Solvable potentials from below for a well with exponential walls

(a) A particle on the line has H = −d²/dx² + V with V = e^(−2x) − (1/4)e^(−x) + e^x + 4e^(2x) (ħ²/2m = 1). E₀ < E₁ < … are its levels. Bound the first levels from below, each by its own solvable potential, and enclose the spacing E₁ − E₀.
(b) As in (a), with V = 2e^(−2x) − (1/4)e^(−x) + e^x + 4e^(2x).

Bounds are rounded outwards (lower ones down, upper ones up). Percentages and bounds on E₁ − E₀ come from the rounded numbers as printed.

(a) Put y = e^(−x) > 0, so that y′ = −y and V = y² − y/4 + 1/y + 4/y².

By the min–max principle, V ≥ V₀ + C everywhere puts each level at least C above the matching level of V₀. The best V₀ can differ for each n.

Level n = 0. The Morse potential V₀ = y² − 3y has levels eₙ = −(1 − n)² for n < 1, and a continuum from 0. Since
  y²(V − V₀ − 13/2) = 11y³/4 − 13y²/2 + y + 4 = (y − 3/2)²(11y/4 + 7/4) + y/16 + 1/16 ≥ 0
min–max gives E₀ ≥ −1 + 13/2 = 11/2.

Level n = 1. The Morse potential V₀ = y² − 5y has levels eₙ = −(2 − n)² for n < 2, and a continuum from 0. Since
  y²(V − V₀ − 55/6) = 19y³/4 − 55y²/6 + y + 4 = (19/4)y(y − 4/3)² + (7/2)(y − 67/63)² + 47/1134 ≥ 0
min–max gives E₁ ≥ −1 + 55/6 = 49/6.

Level n = 2. The Morse potential V₀ = y² − 7y has levels eₙ = −(3 − n)² for n < 3, and a continuum from 0. Since
  y²(V − V₀ − 85/8) = 27y³/4 − 85y²/8 + y + 4 = (y − 1)²(27y/4 + 23/8) + 9/8 ≥ 0
min–max gives E₂ ≥ −1 + 85/8 = 77/8.

Upper bounds. The eigenvalues of H on any two-dimensional subspace, its Ritz values, lie above E₀ and E₁ in turn. Take φ = y⁴ e^(−5y/2) and the orthogonal χ = (y − 8/5)φ. Matrix elements are taken as (g, Hh) = ∫(g′h′ + Vgh). Averaging over the normalized φ², ⟨yⁿ⁺¹⟩/⟨yⁿ⟩ = (n + 8)/5, so ⟨1/y²⟩ = 25/42, ⟨1/y⟩ = 5/7, ⟨y⟩ = 8/5, ⟨y²⟩ = 72/25, ⟨y³⟩ = 144/25 and ⟨y⁴⟩ = 1584/125. Then
  (φ, Hφ) = ⟨29y²/4 − 81y/4 + 16 + 1/y + 4/y²⟩ = 522/25 − 162/5 + 16 + 5/7 + 50/21 = 3977/525
  (φ, Hχ) = ⟨29y³/4 − 687y²/20 + 262y/5 − 123/5 + 12/(5y) − 32/(5y²)⟩ = 1044/25 − 12366/125 + 2096/25 − 123/5 + 12/7 − 80/21 = −61/2625
  (χ, Hχ) = ⟨29y⁴/4 − 969y³/20 + 2909y²/25 − 2871y/25 + 1044/25 − 256/(25y) + 256/(25y²)⟩ = 11484/125 − 34884/125 + 209448/625 − 22968/125 + 1044/25 − 256/35 + 128/21 = 61868/13125
  ‖χ‖² = ⟨y² − 16y/5 + 64/25⟩ = 72/25 − 128/25 + 64/25 = 8/25
The Ritz values solve (E − 3977/525)(E − 15467/1050) = 3721/2205000, so E₀ ≤ 7807/700 − √((7513/2100)² + 3721/2205000) < 7.6 and E₁ ≤ 7807/700 + √((7513/2100)² + 3721/2205000) < 14.8.

So 5.5 ≤ E₀ ≤ 7.6 and 8.1 ≤ E₁ ≤ 14.8, which gives 0.5 ≤ E₁ − E₀ ≤ 9.3. Numerically (not certified) the levels are 7.41, 14.00 and 21.35, so the lower bounds 5.5, 8.1 and 9.6 miss by 29%, 90% and 178% of the first spacing.

(b) Put y = e^(−x) > 0, so that y′ = −y and V = 2y² − y/4 + 1/y + 4/y².

Level n = 0. The Morse potential V₀ = 16y²/9 − 52y/9 has levels eₙ = −(5/3 − n)² for n < 5/3, and a continuum from 0. Since
  y²(V − V₀ − 31/3) = 2y⁴/9 + 199y³/36 − 31y²/3 + y + 4 = y(y − 6/5)²(2y/9 + 1091/180) + (292/75)(y − 1)² + 22y/375 + 8/75 ≥ 0
min–max gives E₀ ≥ −25/9 + 31/3 = 68/9.

Level n = 1. The Morse potential V₀ = 16y²/9 − 68y/9 has levels eₙ = −(7/3 − n)² for n < 7/3, and a continuum from 0. Since
  y²(V − V₀ − 99/8) = 2y⁴/9 + 263y³/36 − 99y²/8 + y + 4 = (y − 1)²(2y²/9 + 31y/4 + 127/88) + (289/198)(y − 45/34)² ≥ 0
min–max gives E₁ ≥ −16/9 + 99/8 = 763/72.

Level n = 2. The Morse potential V₀ = 16y²/9 − 92y/9 has levels eₙ = −(10/3 − n)² for n < 10/3, and a continuum from 0. Since
  y²(V − V₀ − 124/9) = 2y⁴/9 + 359y³/36 − 124y²/9 + y + 4 = (y − 1)²(2y²/9 + 9y + 4) + 17y³/12 ≥ 0
min–max gives E₂ ≥ −16/9 + 124/9 = 12.

Upper bounds. Take φ = y⁴ e^(−3y) and the orthogonal χ = (y − 4/3)φ. Averaging over the normalized φ², ⟨yⁿ⁺¹⟩/⟨yⁿ⟩ = (n + 8)/6, so ⟨1/y²⟩ = 6/7, ⟨1/y⟩ = 6/7, ⟨y⟩ = 4/3, ⟨y²⟩ = 2, ⟨y³⟩ = 10/3 and ⟨y⁴⟩ = 55/9. Then
  (φ, Hφ) = ⟨11y² − 97y/4 + 16 + 1/y + 4/y²⟩ = 22 − 97/3 + 16 + 6/7 + 24/7 = 209/21
  (φ, Hχ) = ⟨11y³ − 503y²/12 + 157y/3 − 61/3 + 8/(3y) − 16/(3y²)⟩ = 110/3 − 503/6 + 628/9 − 61/3 + 16/7 − 32/7 = −1/126
  (χ, Hχ) = ⟨11y⁴ − 715y³/12 + 1055y²/9 − 859y/9 + 268/9 − 80/(9y) + 64/(9y²)⟩ = 605/9 − 3575/18 + 2110/9 − 3436/27 + 268/9 − 160/21 + 128/21 = 1531/378
  ‖χ‖² = ⟨y² − 8y/3 + 16/9⟩ = 2 − 32/9 + 16/9 = 2/9
The Ritz values solve (E − 209/21)(E − 1531/84) = 1/3528, so E₀ ≤ 789/56 − √((695/168)² + 1/3528) < 10.0 and E₁ ≤ 789/56 + √((695/168)² + 1/3528) < 18.3.

So 7.5 ≤ E₀ ≤ 10.0 and 10.5 ≤ E₁ ≤ 18.3, which gives 0.5 ≤ E₁ − E₀ ≤ 10.8. Numerically (not certified) the levels are 9.81, 17.50 and 25.97, so the lower bounds 7.5, 10.5 and 12.0 miss by 30%, 91% and 182% of the first spacing.